Anisotropic four-photon Rabi model with a Kerr term: seventh level of a sector

A doublet (σz = ±1, σ₊ = σ₋† = |↑⟩⟨↓|) couples to an untruncated oscillator a. In units of a's quantum,
H = a†a + 0.5σz + 0.25a†²a² + 0.01(a⁴σ₊ + a†⁴σ₋) + 0.03(a†⁴σ₊ + a⁴σ₋).
Enclose the seventh-lowest eigenvalue E among the states that H connects to |0,↓⟩ (no quanta).

Bounds are rounded outwards (lower ones down, upper ones up). Gaps and percentage errors come from the printed numbers.

a⁴σ₊ annihilates |0,↓⟩, and a†⁴σ₊ and a†⁴σ₋ alternately generate |0,↓⟩, |4,↑⟩, |8,↓⟩, |12,↑⟩, |16,↓⟩, …. In this chain d(n) = ⟨n|H|n⟩ and β(n) = ⟨n−1|H|n⟩², counting sites from 0.
|8j,↓⟩: d(2j) = 8j − 0.5 + 0.25(8j)(8j−1) = 16j² + 6j − 0.5, β(2j) = 0.0001(8j)(8j−1)(8j−2)(8j−3).
|8j+4,↑⟩: d(2j+1) = (8j+4) + 0.5 + 0.25(8j+4)(8j+3) = 16j² + 22j + 7.5, β(2j+1) = 0.0009(8j+4)(8j+3)(8j+2)(8j+1).
Thus d = −0.5, 7.5, 21.5, 45.5, 75.5, 115.5, 161.5, 217.5, … and β = 0, 0.0216, 0.168, 10.692, 4.368, 104.652, 25.5024, 442.26, ….

For any weight q > 0, a link can lower the energy by at most qψ(n)² + (β/q)ψ(n−1)², by a completed square. So H ≥ diag R, with R(n) = d(n) − q(n) − β(n+1)/q(n+1) and q(0) = 0. For the tail, q(2j) = 0.08(8j)(8j−1) and q(2j+1) = 0.08(8j+4)(8j+3) give
R(2j) = 16j² + 6j − 0.5 − 0.08(8j)(8j−1) − 0.01125(8j+2)(8j+1) = 10.16j² + 6.37j − 0.5225,
R(2j+1) = 16j² + 22j + 7.5 − 0.08(8j+4)(8j+3) − 0.00125(8j+6)(8j+5) = 10.8j² + 17.41j + 6.5025.
Beyond site 9, R(n) ≥ R(10) = 285.3275 ≥ x = 155.006, so there the pivots of H − x, eliminated inwards by p(n) = d(n) − x − β(n+1)/p(n+1), are at least q(n). From q(10) = 124.8, rounding down:
p(9): 196.494 − 219.336/124.8 → 194.736
p(8): 124.494 − 1272.348/194.736 → 117.96
p(7): 62.494 − 86.304/117.96 → 61.762
p(6): 6.494 − 442.26/61.762 → −0.667
p(5): −39.506 + 25.5024/0.667 → −1.272
p(4): −79.506 + 104.652/1.272 → 2.767
p(3): −109.506 − 4.368/2.767 → −111.085
p(2): −133.506 + 10.692/111.085 → −133.41
p(1): −147.506 + 0.168/133.41 → −147.505
p(0): −155.506 + 0.0216/147.505 → −155.506
With six negative pivots, Sylvester's law of inertia allows at most six levels below x, so E ≥ 155.006.

Cutting the chain after site 9 can only raise each level (Ritz). At x = 155.008, rounding up:
p(9): 196.492 → 196.492
p(8): 124.492 − 1272.348/196.492 → 118.017
p(7): 62.492 − 86.304/118.017 → 61.761
p(6): 6.492 − 442.26/61.761 → −0.668
p(5): −39.508 + 25.5024/0.668 → −1.33
p(4): −79.508 + 104.652/1.33 → −0.822
p(3): −109.508 + 4.368/0.822 → −104.194
p(2): −133.508 + 10.692/104.194 → −133.405
p(1): −147.508 + 0.168/133.405 → −147.506
p(0): −155.508 + 0.0216/147.506 → −155.507
Seven are negative, so E < 155.008.

Likewise, with more digits and enough sites to converge, for levels 1 to 8:
level | uncoupled | lower | upper
1 | −0.5 | −0.5028 | −0.5027
2 | 7.5 | 7.4904 | 7.4905
3 | 21.5 | 21.0731 | 21.0732
4 | 45.5 | 45.7854 | 45.7855
5 | 75.5 | 73.1692 | 73.1693
6 | 115.5 | 117.3612 | 117.3613
7 | 161.5 | 155.0070 | 155.0071
8 | 217.5 | 222.8826 | 222.8827
Levels 1 and 2 stay at least 7.99 apart.

Levels 6 to 8 have the mean spacing D ≈ 52.8. Each row is a separate certificate, whose pivots keep more digits than the worked ones.
last site kept | lower (pivots) | upper (chain cut there) | gap/D | time
6 | 154.85 | 162.07 | 0.14 | 7 ms
7 | 154.97 | 155.09 | 0.0023 | 5 ms
8 | 155.0029 | 155.0110 | 1.5e-4 | 5 ms
9 | 155.006988 | 155.007026 | 7.2e-7 | 5 ms
10 | 155.0070078 | 155.0070092 | 2.7e-8 | 6 ms
11 | 155.0070086328 | 155.0070086367 | 7.4e-11 | 6 ms

The uncertified eigenvector's largest weights are 88% on |24,↓⟩ and 10% on |28,↑⟩, with ⟨a†a⟩ ≈ 24.4 and ⟨σz⟩ ≈ −0.765. Second-order perturbation theory about site 6 gives 161.5 + 25.5024/46 − 442.26/56 ≈ 154.157, which is too low by 1.6% of D.